Temple's bound by hand for the lowest Pᵉ level of charges −1, −1, +4 with masses 5, 1, 20

Particles 1, 2 and 3 have charges −1, −1, +4 and masses 5, 1, 20, and move in continuous space. With ħ = 1,
H = p₁²/10 + p₂²/2 + p₃²/40 − 4/r₁ − 4/r₂ + 1/r₁₂,
where r₁ and r₂ are measured from particle 3 and p₃ = −p₁ − p₂.
The Pᵉ sector has L = 1 and even parity. It has no s orbitals, so its continuum starts at E∞ = −8, the 2p energy of the pair (1, 3), whose reduced mass is 4. Enclose its lowest level E₁ with a single exponential, relative to the binding energy B = E∞ − E₁.

Bounds are rounded outwards (lower ones down, upper ones up). Gaps and the final percentages come from the printed numbers.

Removing the recoil. Particle 3's kinetic energy and a share of particle 1's attraction form a hydrogenic problem, with no s wave in this sector, so p₃²/40 − 0.8/r₁ ≥ −20 × 0.8²/8. That leaves an atom with a fixed centre:
H ≥ H′ = p₁²/10 + p₂²/2 − 3.2/r₁ − 4/r₂ + 1/r₁₂ − 1.6

The next level. Removing the positive term 1/r₁₂ lowers the first levels to −10 (2p2p), −80/9 (2p3p) and −8.5 (2p4p). On 2p2p and 2p3p, r₁₂ has the matrix D ≈ [1.2952, −0.43167; −0.43167, 3.1454], and by Cauchy–Schwarz 1/r₁₂ is at least the operator that is D⁻¹ on them and 0 elsewhere (Bazley's projection). Adding D⁻¹ to their energies gives [−9.19091, 0.11104; 0.11104, −8.55573], with eigenvalues −9.2098 and −8.5369. 2p4p and the higher states stay put, so, rounding down, E₂ ≥ −8.537. With no level in between, (H − E₁)(H + 8.537) ≥ 0, which is Temple's E₁ ≥ ⟨H⟩ − σ²/(−8.537 − ⟨H⟩) for a state with ⟨H⟩ < −8.537 and variance σ².

An uncorrelated function. Take φ = A exp(−8r₁ − 1.4r₂), with wⱼ = xⱼ + iyⱼ, A = w₁z₂ − z₁w₂ and θᵢ the angle at particle i:
Hφ/φ = −9.029 − 1.06/r₂ + 1/r₁₂ − 0.56 cos θ₃.
Here ⟨1/r₂⟩ = 0.7, ⟨1/r₁₂⟩ ≈ 0.68083 and ⟨cos θ₃⟩ = 0, so ⟨H⟩ ≈ −9.02900 − 0.74200 + 0.68083 = −9.09017, which rounds up to −9.0901. Also ⟨1/r₁₂²⟩ ≈ 0.60639, ⟨1/r₂²⟩ = 49/75, ⟨1/(r₂r₁₂)⟩ ≈ 0.61555, ⟨cos² θ₃⟩ = 0.2 and ⟨cos θ₃/r₁₂⟩ ≈ 0.034743. The covariances of 1/r₂, 1/r₁₂ and cos θ₃ are
[0.16333, 0.13897, 0; 0.13897, 0.14286, 0.034743; 0, 0.034743, 0.20000].
Weighted by the coefficients in Hφ/φ, the diagonal gives 0.1835 + 0.1429 + 0.0627 and the cross terms −0.3335, so σ² ≈ 0.0556. Subtracting 0.0556/0.5531 gives −9.1907 ≤ E₁ ≤ −9.0901.

A correlated function. Take φ = A exp(−8r₁ − 1.3r₂ − 0.1r₁₂):
Hφ/φ = −8.89325 − 1.27/r₂ + 1.24/r₁₂ − 0.16 cos θ₁ − 0.13 cos θ₂ − 0.52 cos θ₃.
Here ⟨1/r₂⟩ ≈ 0.698633, ⟨1/r₁₂⟩ ≈ 0.682228, ⟨cos θ₁⟩ ≈ 0.158057, ⟨cos θ₂⟩ ≈ 0.972659 and ⟨cos θ₃⟩ ≈ 0.0121582, so ⟨H⟩ ≈ −8.89325 − 0.88726 + 0.84596 − 0.02529 − 0.12645 − 0.00632 = −9.09261, which rounds up to −9.0926. The covariances of 1/r₂, 1/r₁₂, cos θ₁, cos θ₂ and cos θ₃ are
[0.161782, 0.139045, 0.0347613, −0.0137138, −1.71423e-4; 0.139045, 0.144255, −0.00204179, −0.0125649, 0.0347613; 0.0347613, −0.00204179, 0.196273, −0.00314122, −0.189211; −0.0137138, −0.0125649, −0.00314122, 0.00300574, −0.00342845; −1.71423e-4, 0.0347613, −0.189211, −0.00342845, 0.200279].
Weighted by the coefficients in Hφ/φ, the diagonal gives 0.26094 + 0.22181 + 0.00502 + 0.00005 + 0.05416 and the cross terms −0.50061, so σ² ≈ 0.04137. Subtracting 0.04137/0.5556 gives −9.1671 ≤ E₁ ≤ −9.0926.

For scale, a separate calculation with 111 Hylleraas terms gives −9.0979549 ≤ E₁ ≤ −9.0979525, whose upper end gives B ≈ 1.10. These are several choices of exp(−αr₁ − βr₂ + γr₁₂), some tuned on a coarse grid:
choice | α, β, γ | E₁ ≤ | σ² | E₁ ≥ | gap/B
hydrogenic | 8, 1.9047…, 0 | −8.9974 | 0.2704 | −9.585 | 0.53
tuned for ⟨H⟩ at γ = 0 | 8, 1.5, 0 | −9.0920 | 0.05562 | −9.1923 | 0.091
tuned for Temple at γ = 0 | 8, 1.4, 0 | −9.0901 | 0.0556 | −9.1907 | 0.091
tuned for ⟨H⟩ | 8, 1.3, −0.15 | −9.0951 | 0.0419 | −9.1702 | 0.068
tuned for Temple | 8, 1.3, −0.1 | −9.0926 | 0.04137 | −9.1671 | 0.068
exact cusps | 8, 1.9047…, 5/12 | −9.0475 | 0.389 | −9.810 | 0.69

One more term, ψ = (1 + t f) A exp(−8r₁ − 1.3r₂ − 0.1r₁₂), with t chosen for the lower bound:
f | t | E₁ ≤ | σ² | E₁ ≥ | gap/B
r₁₂² | −0.015 | −9.0950 | 0.03673 | −9.1609 | 0.060
r₁r₂ cos θ₃ | 0.045 | −9.0935 | 0.0337 | −9.1541 | 0.055
r₂² | 0.074 | −9.05346 | 0.05333 | −9.1568 | 0.094
The table leaves out f = r₁₂, (r₁ − r₂)², r₁r₂, r₁, r₂ and (r₁₂ − r₂), each of which removes under 3% of the lower bound's error. For f = r₁r₂ cos θ₃, in Lehmann's form, E₁ ≥ −8.537 + ‖(H + 8.537)ψ‖²/⟨ψ|H + 8.537|ψ⟩ ≈ −8.537 − (0.3501 − 0.2877t + 3.247t²)/(0.5556 + 0.05380t − 0.4941t²), which at t = 0.045 is at least −9.1541.

Measured from −9.0979525, that function's upper bound is 0.40% of B higher and its lower bound 5.1% lower, against 82% without repulsion. Bazley's small matrix itself gives E₁ ≥ −9.210, which is 10% lower.